How much frustration a ferromagnet on a modulated checkerboard lattice survives, J = (−1, J₂, −0.5, −0.25)

Spins 1/2 sit on an infinite checkerboard lattice with a periodic pattern of couplings. Its 2D cell has four sites (A1, A2, B1, B2), and B1(1,0) is B1 shifted by (1,0) cells. Each cell's twelve bonds form four symmetry classes:
class 1, J₁ = −1: A1–B1, A1–B1(1,0), A2–B2, A2–B2(1,0) (making chains)
class 2, J₂ > 0: A1–A2, A1–A2(0,1) (making chains)
class 3, J₃ = −0.5: A1–B2, A1–B2(1,1), A2–B1, A2–B1(1,−1) (making chains)
class 4, J₄ = −0.25: B1–B2, B1–B2(0,1) (making chains)
H = Σ J Sᵢ·Sⱼ counts each bond once, with ħ = 1. Bound J₂*, the largest J₂ at which the fully polarized state is a ground state.

Bounds are rounded outwards (lower ones down, upper ones up). Gaps come from the printed bounds.

Let p₁, p₂, p₃, p₄ average the singlet projector Π = 1/4 − S·S by class. A cell's energy exceeds the polarized state's by 4p₁ − 2J₂p₂ + 2p₃ + 0.5 p₄. Three spins obey aΠ₁₂ + bΠ₂₃ ≥ Π₁₃/(1/a + 1/b) for a, b > 0, like conductances in series. The path A1–B2–A2 spans a class-2 bond. Sharing each ferromagnetic coupling among that path's symmetry copies gives 2 to its one class-1 bond and 1 to its one class-3 bond. So J₂* ≥ 1/(1/2 + 1) = 2/3.

To test a magnon, tilt the spins by small angles proportional to u = 0, 8, 3, 5 on A1, A2, B1, B2 in every cell. A bond's Π is then proportional to (Δu)², and by class Σ(Δu)² is 4 × 3² = 36, 2 × 8² = 128, 4 × 5² = 100 and 2 × 2² = 8. So J₂* ≤ (36 + 0.5 × 100 + 0.25 × 8)/128 = 11/16 = 0.6875.

A search for compact bound states of two, three or four magnons found none that beats one magnon.

Spread the coefficients of 4p₁ − 2J₂p₂ + 2p₃ + 0.5 p₄ over a cluster to make an operator W, perhaps with added terms whose weights cancel over equivalent places. If W ≥ 0, then summing its symmetry copies shows that no state lies below the polarized one, so J₂* ≥ J₂. Here is one of 12 clusters tried with tuned weights, the best trade-off of bound and simplicity in its size range:
I, a class-1 bond with three of its eight neighbours: A1, B1, A2, A2(0,1), B2(0,1)
The table has the best J₂ at which a search by Newton's method certified each, to 0.001, with the number of free weights in brackets.
cluster | sites | equal weights | tuned weights | added pair terms | added four-site terms | gap relative to 0.688 | seconds
I | 5 | 0.320 | 0.687 (2) | 0.687 (3) | none free | 0.15% | 0.1

At J₂ = 0.68, number the sites of I from 1 to 5 and share out these weights evenly:
Π, class 1, total 4: 3.7 over 1–2; 0.3 over 4–5
Π, class 2, total −1.36: −1.26 over 1–3; −0.1 over 1–4
Π, class 3, total 2: 2 over 2–3
Π, class 4, total 0.5: 0.5 over 2–5
Interval Cholesky factorization proves W ≥ 0.0089 outside the polarized multiplet, where it vanishes, so J₂* ≥ 0.68. The table's 0.687 comes from a separate certificate at that J₂, with the weights tuned to seven decimals.

The best lower bound is the table's entry for I with tuned weights, whose certificate isn't printed. So 0.687 ≤ J₂* ≤ 0.688. The two sides are only 0.001 apart.